The Jordan–Wigner solution of an XY model with three-spin terms on a square

Each site has a spin ½ with Pauli matrices X, Y, Z, and a string is a product of these. Enclose the lowest eigenvalue E₀ of
  (a) H = −X₁X₂ − X₂X₃ − X₃X₄ − X₁X₄ − 2Y₁Y₂ − 2Y₂Y₃ − 2Y₃Y₄ − 2Y₁Y₄ + 2X₁Z₂X₃ + 2X₂Z₃X₄ + 2X₁X₃Z₄ + 2Z₁X₂X₄
  (b) H = −X₁X₂ − 3X₂X₃ − 3X₃X₄ − 3X₁X₄ − Y₁Y₂ − Y₂Y₃ − Y₃Y₄ − Y₁Y₄ − 2X₁Z₂X₃ + X₂Z₃X₄ + X₁X₃Z₄ − 2Z₁X₂X₄
  (c) H = −X₁X₂ − X₂X₃ − X₃X₄ − X₁X₄ − Y₁Y₂ − Y₂Y₃ − Y₃Y₄ − Y₁Y₄ − 2X₁Z₂X₃ − 2X₂Z₃X₄ − 2X₁X₃Z₄ − 2Z₁X₂X₄

Bounds, including intermediate ones, are rounded outwards (lower ones down, upper ones up). Percentages come from the rounded numbers as printed.

(a) Let aⱼ = Z₁⋯Zⱼ₋₁Xⱼ and bⱼ = Z₁⋯Zⱼ₋₁Yⱼ, which all anticommute and square to 1. The parity Π = Z₁Z₂Z₃Z₄ commutes with H. Then X₁X₂ = ia₂b₁, X₂X₃ = ia₃b₂, X₃X₄ = ia₄b₃, X₁X₄ = −ia₁b₄Π, Y₁Y₂ = ia₁b₂, Y₂Y₃ = ia₂b₃, Y₃Y₄ = ia₃b₄, Y₁Y₄ = −ia₄b₁Π, X₁Z₂X₃ = ia₃b₁, X₂Z₃X₄ = ia₄b₂, X₁X₃Z₄ = −ia₁b₃Π, Z₁X₂X₄ = −ia₂b₄Π. So H = Σ Mⱼₖ iaⱼbₖ in each sector. Rotating the a's and the b's separately makes M diagonal, so the levels are Σ ±ε over its singular values ε. The level −Σε has Π = sign det M, and each change of a sign flips Π.

For Π = 1, M = [[0, −2, −2, 1], [−1, 0, −2, −2], [2, −1, 0, −2], [2, 2, −1, 0]] and MMᵀ = [[9, 2, 0, −2], [2, 9, 2, 0], [0, 2, 9, 2], [−2, 0, 2, 9]], with characteristic polynomial x⁴ − 36x³ + 470x² − 2628x + 5329 = (x² − 18x + 73)². Its roots x = ε² give
  ε² = 9 − 2√2, so 2.484 < ε < 2.485, twice
  ε² = 9 + 2√2, so 3.439 < ε < 3.44, twice
As det M = 73, no mode need be excited. The lowest level is at least −2.485 − 2.485 − 3.44 − 3.44 = −11.85 and at most −11.846.

For Π = −1, M = [[0, −2, 2, −1], [−1, 0, −2, 2], [2, −1, 0, −2], [−2, 2, −1, 0]] and MMᵀ = [[9, −6, 4, −6], [−6, 9, −6, 4], [4, −6, 9, −6], [−6, 4, −6, 9]], with characteristic polynomial x⁴ − 36x³ + 310x² − 900x + 625 = (x − 25)(x − 5)²(x − 1). Its roots x = ε² give
  ε² = 25, so ε = 5
  ε² = 5, so ε = √5, twice
  ε² = 1, so ε = 1
As det M = −25, no mode need be excited. The lowest level is −1 − √5 − √5 − 5 = −6 − 2√5 ≈ −10.4721.

So −11.850 ≤ E₀ ≤ −11.846, and the ground state has Π = 1. The term-by-term bound, −20, is 69% deeper than this lower bound.

(b) For Π = 1, M = [[0, −1, −1, 3], [−1, 0, −1, 2], [−2, −3, 0, −1], [1, 1, −3, 0]] and MMᵀ = [[11, 7, 0, 2], [7, 6, 0, 2], [0, 0, 14, −5], [2, 2, −5, 11]], with characteristic polynomial x⁴ − 42x³ + 563x² − 2494x + 2025. Its roots x = ε² give
  1.01 < ε < 1.02, where it goes from about 23 to −6.5
  2.59 < ε < 2.6, where it goes from about −24 to 7.1
  3.92 < ε < 3.93, where it goes from about 2.6 to −31
  4.34 < ε < 4.35, where it goes from about −5.8 to 61
As det M = 45, no mode need be excited. The lowest level is at least −1.02 − 2.6 − 3.93 − 4.35 = −11.9 and at most −11.860.

For Π = −1, M = [[0, −1, 1, −3], [−1, 0, −1, −2], [−2, −3, 0, −1], [−1, 1, −3, 0]] and MMᵀ = [[11, 5, 6, −4], [5, 6, 4, 4], [6, 4, 14, −1], [−4, 4, −1, 11]], with characteristic polynomial x⁴ − 42x³ + 535x² − 2038x + 169. Its roots x = ε² give
  0.29 < ε < 0.3, where it goes from about 1.4 to −10
  2.61 < ε < 2.62, where it goes from about −11 to 24
  3.68 < ε < 3.69, where it goes from about 8.6 to −45
  4.64 < ε < 4.65, where it goes from about −7.1 to 232
As det M = −13, no mode need be excited. The lowest level is at least −0.3 − 2.62 − 3.69 − 4.65 = −11.26 and at most −11.220.

So −11.900 ≤ E₀ ≤ −11.860, and the ground state has Π = 1. The term-by-term bound, −20, is 68% deeper than this lower bound.

(c) For Π = 1, M = [[0, −1, 2, 1], [−1, 0, −1, 2], [−2, −1, 0, −1], [1, −2, −1, 0]] and MMᵀ = [[6, 0, 0, 0], [0, 6, 0, 0], [0, 0, 6, 0], [0, 0, 0, 6]], with characteristic polynomial x⁴ − 24x³ + 216x² − 864x + 1296 = (x − 6)⁴. Its roots x = ε² give
  ε² = 6, so ε = √6, four times
As det M = 36, no mode need be excited. The lowest level is −√6 − √6 − √6 − √6 = −4√6 ≈ −9.7980.

For Π = −1, M = [[0, −1, −2, −1], [−1, 0, −1, −2], [−2, −1, 0, −1], [−1, −2, −1, 0]] and MMᵀ = [[6, 4, 2, 4], [4, 6, 4, 2], [2, 4, 6, 4], [4, 2, 4, 6]], with characteristic polynomial x⁴ − 24x³ + 144x² − 256x = x(x − 16)(x − 4)². Its roots x = ε² give
  ε² = 16, so ε = 4
  ε² = 4, so ε = 2, twice
  ε² = 0, so ε = 0
As det M = 0, a zero mode fixes the parity at no cost. The lowest level is −2 − 2 − 4 = −8.

So E₀ = −4√6 ≈ −9.7980, and the ground state has Π = 1. The term-by-term bound, −16, is 63% too low.